Ground-state bootstrap of a Fermi–Pasta–Ulam–Tsingou chain with fixed ends

On the whole of ℝ², with ħ = 1, H = ½(p_x² + p_y²) + V and
  V = −0.5[x² + (y − x)² + y²] + 0.25[x⁴ + (y − x)⁴ + y⁴].
Bound the ground energy E₀ on both sides.

Bounds, including derived ones, are rounded outwards (lower ones down, upper ones up). Widths and growth factors come from the printed numbers, and keep two significant digits.

Expanded, V = 0.5x⁴ − x³y + 1.5x²y² − xy³ + 0.5y⁴ − x² + xy − y². The ground state is invariant under (x, y) → (−x, −y) and (x, y) → (y, x). The partial derivatives of V are
  V_x = 2x³ − 3x²y + 3xy² − y³ − 2x + y
  V_y = −x³ + 3x²y − 3xy² + 2y³ + x − 2y
Stationarity, ⟨[H, O]⟩ = 0, gives
  O = xp_x: ⟨p_x²⟩ = 2⟨x⁴⟩ − 3⟨x³y⟩ + 3⟨x²y²⟩ − ⟨xy³⟩ − 2⟨x²⟩ + ⟨xy⟩
So E₀ = ⟨ε⟩, with ε = 1.5x⁴ − 3x³y + 4.5x²y² − 3xy³ + 1.5y⁴ − 2x² + 2xy − 2y².

Every state has ⟨O†O⟩ ≥ 0, and the ground state also has ⟨O†[H, O]⟩ ≥ 0, as O cannot lower its energy. For O = ∂_x + W, with a polynomial W, these are ⟨P⟩ ≥ 0 and ⟨N⟩ ≥ 0, where
  P = xV_x + W² − W_x, N = ½V_xx − 2WV_x + 0.5|∇W|², and likewise in the other variables.

From below:
  O = ∂_x + 0.7x − 0.2y: P₁ = 2x⁴ − 3x³y + 3x²y² − xy³ − 1.51x² + 0.72xy + 0.04y² − 0.7
  O = ∂_y − 0.2x + 0.7y: P₂ = −x³y + 3x²y² − 3xy³ + 2y⁴ + 0.04x² + 0.72xy − 1.51y² − 0.7
  ε − 0.5P₁ − 0.5P₂ = 0.5x⁴ − x³y + 1.5x²y² − xy³ + 0.5y⁴ − 1.265x² + 1.28xy − 1.265y² + 0.7
This equals −0.13 + vᵀGv, where the positive pivots of G's Gaussian elimination show that it is a sum of squares:
  v = (y², xy, x², 1), G = [0.5, −0.5, 0.49, −0.6325; −0.5, 0.52, −0.5, 0.64; 0.49, −0.5, 0.5, −0.6325; −0.6325, 0.64, −0.6325, 0.83], pivots ≈ 0.50, 0.020, 0.015, 0.022
Hence E₀ ≥ −0.13.

From above:
  O = ∂_x + 2.3x − 0.1y: N₃ = −9.2x⁴ + 14.2x³y − 14.4x²y² + 5.2xy³ − 0.2y⁴ + 12.2x² − 8xy + 1.7y² + 1.65
  O = ∂_y − 0.1x + 2.3y: N₄ = −0.2x⁴ + 5.2x³y − 14.4x²y² + 14.2xy³ − 9.2y⁴ + 1.7x² − 8xy + 12.2y² + 1.65
  −ε − 0.173N₃ − 0.173N₄ = 0.1262x⁴ − 0.3562x³y + 0.4824x²y² − 0.3562xy³ + 0.1262y⁴ − 0.4047x² + 0.768xy − 0.4047y² − 0.5709
This equals −1.02 + vᵀGv:
  v = (y², xy, x², 1), G = [0.1262, −0.1781, 0.07, −0.20235; −0.1781, 0.3424, −0.1781, 0.384; 0.07, −0.1781, 0.1262, −0.20235; −0.20235, 0.384, −0.20235, 0.4491], pivots ≈ 0.13, 0.091, 0.018, 0.017
Hence E₀ ≤ 1.02.

Give weight 1 to x and y and weight 2 to each momentum. Both conditions, for all O up to a total weight, and stationarity, for products of two such O, form a semidefinite program in the moments. Its least and greatest ⟨H⟩ bound E₀, and its duals are checked exactly. The width between the bounds is relative to the zero-point energy, E₀ − min V ≈ 0.869.

constraints | free moments | lower | upper | width | seconds
⟨V⟩ with position moments only | 5 | −0.5001 | none | — | 0.03
weight 2, without ⟨O†[H, O]⟩ ≥ 0 | 5 | −0.097 | none | — | 0.03
weight 2 (8 operators) | 5 | −0.097 | 0.782 | 1.0 | 0.05
weight 3 (16 operators) | 10 | 0.358 | 0.517 | 0.18 | 0.07
weight 4 (30 operators) | 16 | 0.369438 | 0.3748 | 0.0062 | 0.1
weight 5 (50 operators) | 25 | 0.36949257 | 0.369511 | 2.1×10⁻⁵ | 0.3
weight 6 (80 operators) | 35 | 0.369493119 | 0.36949324 | 1.4×10⁻⁷ | 1

Trial states give E₀ ≤ 0.507 (Hartree product) and E₀ ≤ 0.369493127 (44 oscillator states a variable). The bootstrap's upper bound passes the first at weight 4.

With constraints left out at weight 5, each bound's distance from the opposite end of the best interval, [0.369493119, 0.369493127], grows by the factor in brackets:

restriction | lower | upper
no product of two momenta | 0.369429 (×120) | 0.37042 (×52)
no O above weight 2 mixes variables | 0.340 (×53000) | 0.471 (×5700)
⟨O†O⟩ only without momenta | 0.36936 (×240) | 0.3726 (×170)
⟨O†[H, O]⟩ ≥ 0 only to weight 4, stationarity kept | 0.369438 (×99) | 0.3748 (×300)
⟨O†O⟩ only to weight 4 | 0.3694847 (×15) | 0.3708 (×73)

The same constraints bound other means. The further columns are uncertified.

mean of | certified at weight 5 | a loose optimum at weight 2, without ⟨O†[H, O]⟩ ≥ 0 | Hartree product state
x² | [0.57033, 0.57036] | 0.74 | 0.42
xy | [0.21166, 0.21168] | 0.20 | 0 within 10⁻⁴
x⁴ | [0.82870, 0.82874] | 0.91 | 0.46
p_x² | [0.55599, 0.55602] | 0.36 | 0.62

The covariance of x and y is in [0.21166, 0.21168], so they are correlated. O = x + y − 0.05x³ − 0.05x²y − 0.05xy² − 0.05y³ has zero mean, ⟨O[H, O]⟩ ≤ 0.7712 and ⟨O²⟩ ≥ 1.2344, so E₁ − E₀ ≤ 0.625 (diagonalization gives 0.624). The variance of x is at least 0.57, so the dipole sum rule makes its polarizability at least 4 × 0.57² ≥ 1.299.